Two bosons in a double well, in one dimension

Two bosons (ħ = m = 1) move in the continuum on the whole line, in the potential v(x) = −4/cosh²((x + 1.5)/0.75) − 5/cosh²((x − 1.5)/0.75). They have the Gaussian repulsion w(r) = 0.5 exp(−r²). E is the lowest level, and E′ the second level.

Bounds, including those on v, orbital energies and Onsager's cost, are rounded outwards (lower ones down, upper ones up). Tabulated gaps and the percentage recovered come from the printed numbers.

Cutting the line at ±6 with Neumann conditions can only lower E, and v ≥ −0.001 outside. With one or two particles out there, their repulsion dropped and the rest bounded as below, the energy is at least −3.302 − 0.001 = −3.303 or −2 × 0.001 = −0.002. So a lower bound for |x| < 6 holds on the whole line, up to −3.303.

Inside the cuts, orbitals 1 to 3 have energies of at least −3.302, −2.523, −0.846. Dropping w gives E ≥ −2 × 3.302 = −6.604.

Onsager: w is positive definite, so the two particles with countercharges 0.1 and 1.6 at −1.5 and 1.5 have energy ≥ 0, self-terms included. In place of their repulsion, v gains 0.1w(|x + 1.5|) + 1.6w(|x − 1.5|), at a cost of ½(2 + 0.1² + 1.6²)w(0) + 0.16w(3) ≤ 1.143. The new levels inside the cuts give E ≥ −2 × 2.627 − 1.143 = −6.397, recovering 55% of w's effect (about 0.375).

A preliminary trial state gives E ≤ −6.22. Bazley's inequality w ≥ P[P(w + c)⁻¹P]⁻¹P − c holds for any projection P and shift c > 0. If P keeps the orbital products with energy under the cutoff −6.22 + c, all others stay at or above −6.22, and a finite matrix gives the bound. For the orbitals (1,1) alone, ⟨w⟩ ≈ 0.378 would become 1/0.7327 − 1 ≈ 0.365 at c = 1. The cutoff −5.22 keeps (1,1) and (1,2), where 1/(w + 1) ≈ [[0.733, −0.011], [−0.011, 0.996]]. From unrounded entries and orbital energies, H becomes [[−6.238, 0.015], [0.015, −5.820]], which gives −6.239. The best trial state's main configurations in the first eight orbitals have these uncertified weights.
orbitals | energy | in that matrix's lowest state | in the best trial state
(1,1) | −2 × 3.302 = −6.604 | 0.9987 | 0.9978
(1,2) | −3.302 − 2.523 = −5.825 | 0.0013 | 0.0015
all others | – | under 0.0005 | 0.0007

Rayleigh–Ritz with walls at ±6 gives upper bounds, and gaps are relative to w's effect, 0.375.
c | cutoff | Neumann states | lower | upper | gap | time
1 | −5.22 | 2 | −6.239 | −6.225 | 3.7% | 40 ms
3 | −3.22 | 7 | −6.2306 | −6.2260 | 1.2% | 30 ms
5 | −1.22 | 19 | −6.2293 | −6.2279 | 0.37% | 40 ms
10 | 3.78 | 80 | −6.228945 | −6.228851 | 0.025% | 40 ms
30 | 23.78 | 321 | −6.2289269 | −6.2289251 | 0.00048% | 0.12 s
Neumann cuts at ±2 give −7.342 inside and −7.183 outside, and walls there give −4.528. Neumann cuts at ±3 give −6.264 inside and −3.671 outside, and walls there give −6.196. Altogether −6.2289269 ≤ E ≤ −6.2289251. Even without w, the enclosures of the orbital energies would leave a gap of 1.3×10⁻⁶.

The same method encloses the other states.
state | bound without w (inside the cuts) | main orbitals and weight | lower | upper | minus E
second level | −5.825 | (1,2), over 99% | −5.8192767 | −5.8192736 | [0.4096484, 0.4096533]
third level | −5.046 | (2,2), over 99% | −4.6879974 | −4.6879952 | [1.5409277, 1.5409317]

Other repulsions give:
w | E | E′ − E
0.05 exp(−r²) | [−6.56509, −6.56507] | [0.74114, 0.74117]
0.125 exp(−r²) | [−6.50861, −6.50860] | [0.68540, 0.68542]
0.25 exp(−r²) | [−6.41485, −6.41484] | [0.59287, 0.59289]
0.75 exp(−r²) | [−6.04610, −6.04608] | [0.23067, 0.23070]